The Jordan–Wigner solution of the XY model on a triangle

Each site has a spin ½ with Pauli matrices X, Y, Z, and a string is a product of these. Enclose the lowest eigenvalue E₀ of
  (a) H = −3X₁X₂ − 3X₂X₃ − 3X₁X₃ − 2Y₁Y₂ − 2Y₂Y₃ − 2Y₁Y₃
  (b) H = X₁X₂ − 2X₂X₃ + X₁X₃ − 2Y₁Y₂ − Y₂Y₃ − 2Y₁Y₃

Bounds, including intermediate ones, are rounded outwards (lower ones down, upper ones up). Percentages come from the rounded numbers as printed.

(a) Let aⱼ = Z₁⋯Zⱼ₋₁Xⱼ and bⱼ = Z₁⋯Zⱼ₋₁Yⱼ, which all anticommute and square to 1. The parity Π = Z₁Z₂Z₃ commutes with H. Then X₁X₂ = ia₂b₁, X₂X₃ = ia₃b₂, X₁X₃ = −ia₁b₃Π, Y₁Y₂ = ia₁b₂, Y₂Y₃ = ia₂b₃, Y₁Y₃ = −ia₃b₁Π. So H = Σ Mⱼₖ iaⱼbₖ in each sector. Rotating the a's and the b's separately makes M diagonal, so the levels are Σ ±ε over its singular values ε. The level −Σε has Π = sign det M, and each change of a sign flips Π.

For Π = 1, M = [[0, −2, 3], [−3, 0, −2], [2, −3, 0]] and MMᵀ = [[13, −6, 6], [−6, 13, −6], [6, −6, 13]], with characteristic polynomial x³ − 39x² + 399x − 1225 = (x − 25)(x − 7)². Its roots x = ε² give
  ε² = 25, so ε = 5
  ε² = 7, so ε = √7, twice
As det M = 35, no mode need be excited. The lowest level is −√7 − √7 − 5 = −5 − 2√7 ≈ −10.2915.

For Π = −1, M = [[0, −2, −3], [−3, 0, −2], [−2, −3, 0]] and MMᵀ = [[13, 6, 6], [6, 13, 6], [6, 6, 13]], with characteristic polynomial x³ − 39x² + 399x − 1225 = (x − 25)(x − 7)². Its roots x = ε² give
  ε² = 25, so ε = 5
  ε² = 7, so ε = √7, twice
As det M = −35, no mode need be excited. The lowest level is −√7 − √7 − 5 = −5 − 2√7 ≈ −10.2915.

So E₀ = −5 − 2√7 ≈ −10.2915, and both parities reach it. The term-by-term bound, −15, is 46% too low.

(b) For Π = 1, M = [[0, −2, −1], [1, 0, −1], [2, −2, 0]] and MMᵀ = [[5, 1, 4], [1, 2, 2], [4, 2, 8]], with characteristic polynomial x³ − 15x² + 45x − 36. Its roots x = ε² give
  1.16 < ε < 1.17, where it goes from about −0.17 to 0.057
  1.52 < ε < 1.53, where it goes from about 0.23 to −0.029
  3.36 < ε < 3.37, where it goes from about −0.88 to 5.2
As det M = 6, no mode need be excited. The lowest level is at least −1.17 − 1.53 − 3.37 = −6.07 and at most −6.040.

For Π = −1, M = [[0, −2, 1], [1, 0, −1], [−2, −2, 0]] and MMᵀ = [[5, −1, 4], [−1, 2, −2], [4, −2, 8]], with characteristic polynomial x³ − 15x² + 45x − 36. Its roots x = ε² give
  1.16 < ε < 1.17, where it goes from about −0.17 to 0.057
  1.52 < ε < 1.53, where it goes from about 0.23 to −0.029
  3.36 < ε < 3.37, where it goes from about −0.88 to 5.2
As det M = −6, no mode need be excited. The lowest level is at least −1.17 − 1.53 − 3.37 = −6.07 and at most −6.040.

So −6.070 ≤ E₀ ≤ −6.040, and these bounds do not separate the two parities. The term-by-term bound, −9, is 48% deeper than this lower bound.